Effective mass along ∇x from the ground state's density, in a hexagonal lattice with space group P3̄

In the infinite continuum, H = −∇² + (∇²√ρ)/√ρ has ground state √ρ, where

ρ = 1 + 0.15 C₁ − 0.15 C₂
C₁ = cos(x + z) + cos(y − z) + cos(x − y − z)
C₂ = cos(2x − y − z) + cos(x − 2y + z) + cos(x + y + z)

The coordinates are the phases of the reciprocal basis vectors, in which ∇² = ∂x² + ∂x∂y + ∂y² + 0.25∂z². For small k along ∇x the lowest band is φ|k|². Bound φ = m/m*, which is also a mean-field condensate's superfluid fraction at this density.

Bounds and percentage ranges are rounded outwards (lower limits down, upper ones up). Percentages come from the printed numbers.

For periodic u, the state √ρ exp(iκ(x + u)) has energy κ²J, where J = ⟨ρ|∇(x + u)|²⟩ is a mean over the cell. The best u is exact to order κ², so φ = min J. Subdividing the cell proves 0.22 ≤ ρ ≤ 1.78, so φ ≥ 0.22. By Cauchy–Schwarz, any conserved current also gives a lower bound. A uniform one gives φ ≥ 1/⟨1/ρ⟩ ≥ 0.91. At fixed x, ρ averages to 1, so no u(x) improves on φ ≤ 1.

Any u has a residual r = ∇·ρ∇(x + u), and correcting it would lower J by exactly ⟨r (−∇·ρ∇)⁻¹ r⟩. Replacing ρ there by its extremes puts the minimum between J − R/0.22 and J − R/1.78, where R = ⟨r (−∇²)⁻¹ r⟩. These 36 waves are needed, with −∇²f = tf:

wave | t | mean square
f₁ = sin(x + z) | 1.25 | 1/2
f₂ = sin(x − y − z) | 1.25 | 1/2
f₃ = sin(y − z) | 1.25 | 1/2
f₄ = sin(2x − y − z) | 3.25 | 1/2
f₅ = sin(x + y + z) | 3.25 | 1/2
f₆ = sin x | 1 | 1/2
f₇ = sin y | 1 | 1/2
f₈ = sin(x + 2z) | 2 | 1/2
f₉ = sin(x − 2z) | 2 | 1/2
f₁₀ = sin(x − y + 2z) | 2 | 1/2
f₁₁ = sin(x − y − 2z) | 2 | 1/2
f₁₂ = sin(y + 2z) | 2 | 1/2
f₁₃ = sin(2x − y) | 3 | 1/2
f₁₄ = sin(x + y) | 3 | 1/2
f₁₅ = sin(x − 2y) | 3 | 1/2
f₁₆ = sin 2x | 4 | 1/2
f₁₇ = sin(2x − y + 2z) | 4 | 1/2
f₁₈ = sin(2x − 2y) | 4 | 1/2
f₁₉ = sin(x + y − 2z) | 4 | 1/2
f₂₀ = sin(x − 2y − 2z) | 4 | 1/2
f₂₁ = sin 2y | 4 | 1/2
f₂₂ = sin(2x + 2z) | 5 | 1/2
f₂₃ = sin(2x − 2z) | 5 | 1/2
f₂₄ = sin(2x − 2y + 2z) | 5 | 1/2
f₂₅ = sin(2x − 2y − 2z) | 5 | 1/2
f₂₆ = sin(2y + 2z) | 5 | 1/2
f₂₇ = sin(3x − y) | 7 | 1/2
f₂₈ = sin(2x − 3y) | 7 | 1/2
f₂₉ = sin(x + 2y) | 7 | 1/2
f₃₀ = sin(3x − 2y − 2z) | 8 | 1/2
f₃₁ = sin(2x + y + 2z) | 8 | 1/2
f₃₂ = sin 3x | 9 | 1/2
f₃₃ = sin(3x − 3y) | 9 | 1/2
f₃₄ = sin 3y | 9 | 1/2
f₃₅ = sin(4x − 2y − 2z) | 13 | 1/2
f₃₆ = sin(2x + 2y + 2z) | 13 | 1/2

∇x·∇C₁ = −f₁ − 0.5 f₂ − 0.5 f₃ and ∇x·∇C₂ = −1.5 f₄ − 1.5 f₅. So u = 0 has r = −0.15 f₁ − 0.075 f₂ − 0.075 f₃ + 0.225 f₄ + 0.225 f₅ and R = 0.15²×(1/2)/1.25 + 0.075²×(1/2)/1.25 + 0.075²×(1/2)/1.25 + 0.225²×(1/2)/3.25 + 0.225²×(1/2)/3.25 ≈ 0.029077, giving 0.867 ≤ φ ≤ 0.984, which gains nothing from below. Next vary u in f₁, f₂, f₄ and f₅.

−∇·(C₁∇f₁) = (1/2) f₁₀ + (1/2) f₁₂ + (3/4) f₁₃ + (3/4) f₁₄ + (5/4) f₂₂
−∇·(C₂∇f₁) = (1/4) f₇ + (1/2) f₂₁ + (3/4) f₂₄ + (5/4) f₂₇ + (3/2) f₃₁
−∇·(C₁∇f₂) = (1/2) f₉ − (1/2) f₁₂ + (3/4) f₁₃ + (3/4) f₁₅ + (5/4) f₂₅
−∇·(C₂∇f₂) = (1/4) f₆ + (1/2) f₁₆ − (3/4) f₂₆ + (5/4) f₂₈ + (3/2) f₃₀
−∇·(C₁∇f₄) = (3/4) f₆ + f₁₁ + (3/2) f₁₈ + (7/4) f₂₃ + (9/4) f₂₇ + (5/2) f₃₀
−∇·(C₂∇f₄) = f₁₉ + f₂₀ + (9/4) f₃₂ + (9/4) f₃₃ + (13/4) f₃₅
−∇·(C₁∇f₅) = (3/4) f₇ + f₈ + (3/2) f₁₆ + (7/4) f₂₆ + (9/4) f₂₉ + (5/2) f₃₁
−∇·(C₂∇f₅) = f₁₇ − f₂₀ + (9/4) f₃₂ + (9/4) f₃₄ + (13/4) f₃₆

With coefficients c₁, c₂, c₄ and c₅, J = 1 + 0.15 c₁ + 0.075 c₂ − 0.225 c₄ − 0.225 c₅ + 0.625 c₁² + 0.625 c₂² + 1.625 c₄² + 1.625 c₅². Near its minimum, u = −0.12 f₁ − 0.06 f₂ + 0.07 f₄ + 0.07 f₅ has J ≈ 0.9732 and
r = −0.075 f₃ − 0.0025 f₄ − 0.0025 f₅ − 0.010125 f₆ − 0.012375 f₇ − 0.0105 f₈ + 0.0045 f₉ + 0.009 f₁₀ − 0.0105 f₁₁ + 0.0045 f₁₂ + 0.02025 f₁₃ + 0.0135 f₁₄ + 0.00675 f₁₅ − 0.02025 f₁₆ + 0.0105 f₁₇ − 0.01575 f₁₈ + 0.0105 f₁₉ − 0.009 f₂₁ + 0.0225 f₂₂ − 0.018375 f₂₃ − 0.0135 f₂₄ + 0.01125 f₂₅ − 0.011625 f₂₆ − 0.046125 f₂₇ − 0.01125 f₂₈ − 0.023625 f₂₉ − 0.03975 f₃₀ − 0.05325 f₃₁ + 0.04725 f₃₂ + 0.023625 f₃₃ + 0.023625 f₃₄ + 0.034125 f₃₅ + 0.034125 f₃₆.
Then R ≈ 0.00357 (its largest parts being 63% from f₃, 5.0% from f₃₁ and 4.3% from f₂₇), so 0.956 ≤ φ ≤ 0.972. The best u has the symmetry of ∇x·∇ρ, and all such waves up to a cutoff give:

symmetrized waves in u | J ≤ | φ ≥ | φ ≤ | width/(1 − φ) | time
33 with t ≤ 3.25 | 0.9706 | 0.9655 | 0.9700 | 15% | 2 ms
74 with t ≤ 6.25 | 0.9703 | 0.9663 | 0.9698 | 11% | 3 ms
168 with t ≤ 10.25 | 0.96945 | 0.96871 | 0.96936 | 2.1% | 4 ms
298 with t ≤ 15.25 | 0.96930 | 0.96913 | 0.96928 | 0.49% | 8 ms

So 1.03169 ≤ m*/m ≤ 1.03186. Second order in ρ − 1 gives 1 − 0.029077, which is provably too high, by 5.3% to 5.9% of 1 − φ. Along ∇z, φ lies in [0.9902, 0.9903], so that direction is lighter.

Changing the modulation gives:

ρ | second order | certified φ
1 + 0.075 C₁ − 0.075 C₂ | 0.9927 | [0.9926, 0.9927]
1 − 0.15 C₂ | 0.9844 | [0.9841, 0.9842]
1 + 0.15 C₁ | 0.9865 | [0.9862, 0.9863]